The fourth gap of the optical superlattice −10 cos 4x − 12 cos 6x − 12 cos 8x

An atom on the infinite line has H = −d²/dx² + V with V = −10 cos 4x − 12 cos 6x − 12 cos 8x, of period π, in recoil units. Bound the gap between bands 4 and 5.

Bounds are rounded outwards (lower ones down, upper ones up). Percentages, and bounds on the gap for this V, come from the printed numbers.

V is even, so by Floquet theory gap n lies between the levels aₙ and bₙ that grow out of cos nx and sin nx. Here they are a₄ and b₄, of period π. Adding the amplitudes gives V ≥ v = −34.

a₄ is the third level among 1, cos 2x, cos 4x, …, where
V × 1 = −10 cos 4x − 12 cos 6x − 12 cos 8x
V cos 2x = −5 cos 2x − 6 cos 4x − 11 cos 6x − 6 cos 8x − 6 cos 10x
V cos 4x = −5 − 6 cos 2x − 6 cos 4x − 5 cos 8x − 6 cos 10x − 6 cos 12x
V cos 6x = −6 − 11 cos 2x − 5 cos 10x − 6 cos 12x − 6 cos 14x
V cos 8x = −6 − 6 cos 2x − 5 cos 4x − 5 cos 12x − 6 cos 14x − 6 cos 16x
Twice the mean of f(H − E)g, for f and g up to cos 8x, is the matrix

  [−2E, 0, −10, −12, −12]
  [0, −1 − E, −6, −11, −6]
  [−10, −6, 10 − E, 0, −5]
  [−12, −11, 0, 36 − E, 0]
  [−12, −6, −5, 0, 64 − E]

At E = 13.86 its pivots in Gaussian elimination (exact in sign) are −27.7, −14.9, 2.17, 0.0319 and −149. As three are negative, min–max gives a₄ < 13.86. On the omitted waves H − E ≥ q² + v − E, where q ≥ 10 is the wave number. So the Schur complement is at least the matrix minus Σ uuᵀ/(q² + v − E), with u each wave's column of couplings. For the lower bound take E = 13.5:

omitted | u | denominator
cos 10x | (0, −6, −6, −5, 0) | 100 − 34 − 13.5 = 52.5
cos 12x | (0, 0, −6, −6, −5) | 144 − 34 − 13.5 = 96.5
cos 14x | (0, 0, 0, −6, −6) | 196 − 34 − 13.5 = 148.5
cos 16x | (0, 0, 0, 0, −6) | 256 − 34 − 13.5 = 208.5

The entries that change are
(2, 2): −14.5 − 36/52.5 ≈ −15.1857
(2, 3): −6 − 36/52.5 ≈ −6.6857
(2, 4): −11 − 30/52.5 ≈ −11.5714
(3, 3): −3.5 − 36/52.5 − 36/96.5 ≈ −4.5588
(3, 4): 0 − 30/52.5 − 36/96.5 ≈ −0.9445
(3, 5): −5 − 30/96.5 ≈ −5.3109
(4, 4): 22.5 − 25/52.5 − 36/96.5 − 36/148.5 ≈ 21.4083
(4, 5): 0 − 30/96.5 − 36/148.5 ≈ −0.5533
(5, 5): 50.5 − 25/96.5 − 36/148.5 − 36/208.5 ≈ 49.8258

The pivots become −27.0, −15.2, 2.09, 0.190 and 34.0. As only two are negative, a₄ ≥ 13.5.

b₄ is the second level among sin 2x, sin 4x, sin 6x, …, where
V sin 2x = 5 sin 2x + 6 sin 4x + sin 6x − 6 sin 8x − 6 sin 10x
V sin 4x = 6 sin 2x + 6 sin 4x − 5 sin 8x − 6 sin 10x − 6 sin 12x
V sin 6x = sin 2x − 5 sin 10x − 6 sin 12x − 6 sin 14x
V sin 8x = −6 sin 2x − 5 sin 4x − 5 sin 12x − 6 sin 14x − 6 sin 16x
V sin 10x = −6 sin 2x − 6 sin 4x − 5 sin 6x − 5 sin 14x − 6 sin 16x − 6 sin 18x
Up to sin 10x the matrix is

  [9 − E, 6, 1, −6, −6]
  [6, 22 − E, 0, −5, −6]
  [1, 0, 36 − E, 0, −5]
  [−6, −5, 0, 64 − E, 0]
  [−6, −6, −5, 0, 100 − E]

At E = 22.5 its pivots are −13.5, 2.17, 13.5, 16.9 and −0.759. As two are negative, b₄ < 22.5. For the lower bound take E = 21.96:

omitted | u | denominator
sin 12x | (0, −6, −6, −5, 0) | 144 − 34 − 21.96 = 88.04
sin 14x | (0, 0, −6, −6, −5) | 196 − 34 − 21.96 = 140.04
sin 16x | (0, 0, 0, −6, −6) | 256 − 34 − 21.96 = 200.04
sin 18x | (0, 0, 0, 0, −6) | 324 − 34 − 21.96 = 268.04

The entries that change are
(2, 2): 0.04 − 36/88.04 ≈ −0.36891
(2, 3): 0 − 36/88.04 ≈ −0.40891
(2, 4): −5 − 30/88.04 ≈ −5.34075
(3, 3): 14.04 − 36/88.04 − 36/140.04 ≈ 13.37403
(3, 4): 0 − 30/88.04 − 36/140.04 ≈ −0.59782
(3, 5): −5 − 30/140.04 ≈ −5.21422
(4, 4): 42.04 − 25/88.04 − 36/140.04 − 36/200.04 ≈ 41.31900
(4, 5): 0 − 30/140.04 − 36/200.04 ≈ −0.39419
(5, 5): 78.04 − 25/140.04 − 36/200.04 − 36/268.04 ≈ 77.54721

The pivots become −13.0, 2.41, 13.4, 16.7 and 0.571. As only one is negative, b₄ ≥ 21.96.

So 8.1 ≤ b₄ − a₄ ≤ 9. With other numbers of waves in each sector:

waves | a₄ | b₄ | uncertainty/gap | time
3 | [1, 16] | [18.9, 24.4] | 241% | 2 ms
4 | [13.50, 13.87] | [21.4, 23.3] | 27% | 2 ms
5 | [13.50, 13.86] | [21.96, 22.50] | 11% | 2 ms
6 | [13.57, 13.76] | [22.100, 22.142] | 2.7% | 3 ms
7 | [13.6144, 13.6239] | [22.103, 22.125] | 0.37% | 2 ms
8 | [13.6160, 13.6174] | [22.1061, 22.1104] | 0.067% | 2 ms
9 | [13.61613, 13.61669] | [22.10658, 22.10718] | 0.014% | 2 ms
10 | [13.616190, 13.616266] | [22.106633, 22.106682] | 0.0015% | 2 ms
11 | [13.6161965, 13.6161984] | [22.106636, 22.106648] | 0.00016% | 2 ms

The gap therefore lies in [8.4904376, 8.4904515].

Perturbatively, a₄ − b₄ is about twice the amplitude for scattering from wave number −4 to 4. Keeping only forward steps:
−4 → 0 → 4: (−5)×(−5)/16 ≈ 1.56
−4 → 4: −6
Twice their sum is about −8.88, which is 1.05 times the true value.

Changing one amplitude:

amplitude of cos 8x | a₄ − b₄
12 | [11.1, 11.2]
0 | [1.33, 1.34]
−6 | [−3.57, −3.56]
−12 | [−8.50, −8.49]
−24 | [−18.5, −18.4]
−36 | [−28.3, −28.2]

The change of sign proves that gap 4 closes for some amplitude between −6 and 0.